LiH₃⁵⁺ as a T: a lower bound from the local energy of a combination of Slater functions

An electron moves around these fixed nuclei, with positions (x, y, z) in bohr:
  1: charge 3 at (−0.027, 0, 0)
  2: charge 1 at (0.773, 0, 0)
  3: charge 1 at (−0.027, 0.8, 0)
  4: charge 1 at (−0.027, −0.8, 0)
E is the ground-state energy. In atomic units, without the constant repulsion between the nuclei, H = −∇²/2 + V, where V is the sum over the nuclei of −(charge)/(distance from the nucleus). Write Δ for ∇².
A variational calculation with many Gaussians gives E ≈ −8.225 (computed). The task is to prove a lower bound without a basis set.

Terms that are alike share a coefficient, and are written as sums:
  Σ is over all the nuclei
  Σ_C is over nuclei 3 and 4
  Σ_K is over the pair (1, 2), 0.80 apart
  Σ_L is over the pairs (1, 3) and (1, 4), 0.80 apart
  Σ_M is over the pairs (2, 3) and (2, 4), 1.1 apart
  Σ_T is over the triples (1, 2, 3) and (1, 2, 4)
Inside a sum, a, b and d are the electron's distances from the first, second and third nucleus. So |∇a| = 1 and Δa = 2/a, and c = ∇a·∇b is the cosine of the angle between the directions to the two nuclei. Also r² = x² + y² + z².

For a positive function P, which may have cusps but no kink across a surface, the local energy of φ = P is
  W = Hφ/φ = V − ΔP/(2P).
For any state ψ, integration by parts gives ⟨ψ|H − W|ψ⟩ = ∫|∇ψ − ψ∇φ/φ|²/2 ≥ 0, so E ≥ inf W (Barta's inequality). If P is a linear combination of fixed functions, W ≥ a given bound is one linear constraint on the coefficients for each point, so the best bound comes from linear programs, and needs no integrals. Only a few constraints are active. Adding a multiple of f to P changes W at the rate ((V − W)f − Δf/2)/P. The sum of these rates, weighted by the active constraints' Lagrange multipliers, is the rate at which the best bound starts to change, so it gives the coefficient's sign. The exception is an f that outgrows P far away, as a negative coefficient would then make P negative. Limits are for ε → 0⁺. Where W diverges, the constraint is that its leading coefficient is not negative, and the rates are those of that coefficient. The rates use the printed coefficients. Multipliers and optimized values are only computed. The multipliers add up to 1, apart from those where W diverges, and negligible ones are left out. “Proved” means that P > 0 and W ≥ the bound were verified for all configurations by interval arithmetic on boxes, with 1/r as a coordinate far away, and with each pole bounded through its coefficient. Proved bounds are rounded down, and the gaps and their percentages come from the bounds and E as printed.

Far away, W tends to −k²/2 if P falls off as exp(−kr), so the bound can only approach E if k ≤ √(−2E) ≈ 4.06. Start with equal orbitals on all the nuclei, P = Σ(exp(−3.5a)). At a nucleus, W has a pole with coefficient 3.5/P minus the charge. For one nucleus of each kind:
  nucleus 1: P ≈ 1.182, coefficient −0.039
  nucleus 2: P ≈ 1.099, coefficient 2.185
  nucleus 3: P ≈ 1.084, coefficient 2.229
A negative pole leaves W unbounded below, so this gives no bound.

Each new term comes from a scan of simple ones, with exponents and constants sized from the variational calculation. Every candidate in turn is added, with all the coefficients roughly optimized, and is set aside if that fails or makes them very large. One of the rest is picked by how close its bound comes to the computed E, with a penalty for a long formula. The other candidates shown are sampled afterwards, favouring those that gain, but leaving out any that beat it or nearly tie. Pairs of the candidates shown are tried too, though some may be skipped. A pair is kept only if it looks clearly better than those tried that include the term picked and have no tiny coefficient. These tries are reported only when they are adopted.

Round 1. About 120 candidates are tried for a term βf, including these:
  f = Σ_K(exp(−3.5a − 1.75b)), Δf = Σ_K((−7/a − 3.5/b + 3.0625(5 + 4c)) exp(−3.5a − 1.75b)).
  f = Σ_L(a² exp(−3.5b)), Δf = Σ_L((6 − 7a²/b + 12.25a² − 14ac) exp(−3.5b)). It outgrows P far away, so β ≥ 0.
  f = Σ_K(exp(−3.5a)/(1 + b)), Δf = Σ_K((−7/(a(1 + b)) + 12.25/(1 + b) − 2/(b(1 + b)²) + 7c/(1 + b)² + 2/(1 + b)³) exp(−3.5a)).
  f = Σ_C(exp(−3.5a)), Δf = Σ_C((12.25 − 7/a) exp(−3.5a)).
With all the coefficients optimized again:
  f | best β | bound
  Σ_K(exp(−3.5a − 1.75b)) | 1.5 | −10.8
  Σ_L(a² exp(−3.5b)) | no bound
  Σ_K(exp(−3.5a)/(1 + b)) | 6.3 | −9.9
  Σ_C(exp(−3.5a)) | −0.93 | −10.4
Keep Σ_K(exp(−3.5a)/(1 + b)), so that P = Σ(exp(−3.5a)) + β Σ_K(exp(−3.5a)/(1 + b)).
With β = 6, E ≥ −9.88 is proved, which leaves a gap of 1.7 to the computed E.
At the optimum, the active constraint is:
  (1) (−0.1, 0.39, 0), 0.40 from nucleus 1: multiplier 1

Round 2. About 120 candidates are tried for a term γf, including these:
  f = Σ_L(exp(−2.8a − 0.7b)), Δf = Σ_L((−5.6/a − 1.4/b + 0.49(17 + 8c)) exp(−2.8a − 0.7b)).
  f = Σ_L((a² − b²) exp(−6a)), Δf = Σ_L((−36a + 12b²/a + 36a² − 36b² + 24bc) exp(−6a)).
  f = Σ_L((a² − b²) exp(−10a)), Δf = Σ_L((−60a + 20b²/a + 100a² − 100b² + 40bc) exp(−10a)).
  f = Σ_K((a − b) exp(−3.5a)), Δf = Σ_K((2/a − 2/b − 14 + 7b/a + 12.25a − 12.25b + 7c) exp(−3.5a)).
With all the coefficients optimized again:
  f | rate at (1) | best γ | bound
  Σ_L(exp(−2.8a − 0.7b)) | 0.79 | 5.2 | −8.91
  Σ_L((a² − b²) exp(−6a)) | 0.44 | 0.55 | −9.67
  Σ_L((a² − b²) exp(−10a)) | 0.50 | 0.19 | −9.78
  Σ_K((a − b) exp(−3.5a)) | −0.071 | no gain (meaning under about 1% of what is left to gain)
Keep Σ_L(exp(−2.8a − 0.7b)), so that P = Σ(exp(−3.5a)) + β Σ_K(exp(−3.5a)/(1 + b)) + γ Σ_L(exp(−2.8a − 0.7b)).
With γ = 5 and β = 7, E ≥ −8.91 is proved, which leaves a gap of 0.69.
At the optimum, the active constraint is:
  (1) (0.5, 0.4, 0), 0.48 from nucleus 2: multiplier 1

Round 3. So far k = 3.5. Try other values in P = Σ(exp(−ka)) + β Σ_K(exp(−ka)/(1 + b)) + γ Σ_L(exp(−0.8ka − 0.2kb)), optimizing the coefficients for each:
  k = 2.9: set aside (meaning that the optimization failed, or made a coefficient far larger)
  k = 3.2: −9.17
  k = 3.5: −8.91
  k = 3.8: −9.43
  k = 4: −9.81
So k stays at 3.5.

Round 4. About 120 candidates are tried for a term δf, including these:
  f = Σ_M(exp(−1.75a − 1.75b)), Δf = Σ_M((−3.5/a − 3.5/b + 6.125(1 + c)) exp(−1.75a − 1.75b)).
  f = Σ_L(exp(−1.75a − 1.75b)), Δf = Σ_L((−3.5/a − 3.5/b + 6.125(1 + c)) exp(−1.75a − 1.75b)).
  f = Σ_M((a² − b²) exp(−6a)), Δf = Σ_M((−36a + 12b²/a + 36a² − 36b² + 24bc) exp(−6a)).
  f = Σ_M(ab exp(−3a − 3b)), Δf = Σ_M((2a/b + 2b/a − 6a(2 + c) − 6b(2 + c) + 2c + 18ab(1 + c)) exp(−3a − 3b)).
  f = Σ_T(abd exp(−1.2a − 1.2b − 1.2d)).
With all the coefficients optimized again:
  f | rate at (1) | best δ | bound
  Σ_M(exp(−1.75a − 1.75b)) | 0.50 | 5.4 | −8.57
  Σ_L(exp(−1.75a − 1.75b)) | 0.053 | 1.5 | −8.83
  Σ_M((a² − b²) exp(−6a)) | 0.67 | 0.15 | −8.82
  Σ_M(ab exp(−3a − 3b)) | 0.049 | 14 | −8.56
  Σ_T(abd exp(−1.2a − 1.2b − 1.2d)) | 0.041 | 3.3 | −8.81
Keep Σ_M(ab exp(−3a − 3b)), so that P = Σ(exp(−3.5a)) + β Σ_K(exp(−3.5a)/(1 + b)) + γ Σ_L(exp(−2.8a − 0.7b)) + δ Σ_M(ab exp(−3a − 3b)).
With δ = 14, γ = 8 and β = 12, E ≥ −8.57 is proved, which leaves a gap of 0.35.

So far, P = Σ(exp(−3.5a)) + 12 Σ_K(exp(−3.5a)/(1 + b)) + 8 Σ_L(exp(−2.8a − 0.7b)) + 14 Σ_M(ab exp(−3a − 3b))
gives E ≥ −8.57. The gap is 4.2% of the binding energy, −E.

The search went further. Those steps are left out, as each gained little or was not proved, but they did lead to a better bound. The best one proved is E ≥ −8.5, which leaves a gap of 0.28, and comes from
  P = Σ(exp(−3.5a)) + 8.2 Σ_K(exp(−3.5a)/(1 + b)) + 7.3 Σ_L(exp(−2.8a − 0.7b)) + 18 Σ_M(ab exp(−3a − 3b)) − Σ_L(exp(−1.75a − 1.75b)) + 0.26 Σ_L((b² − a²) exp(−6b)).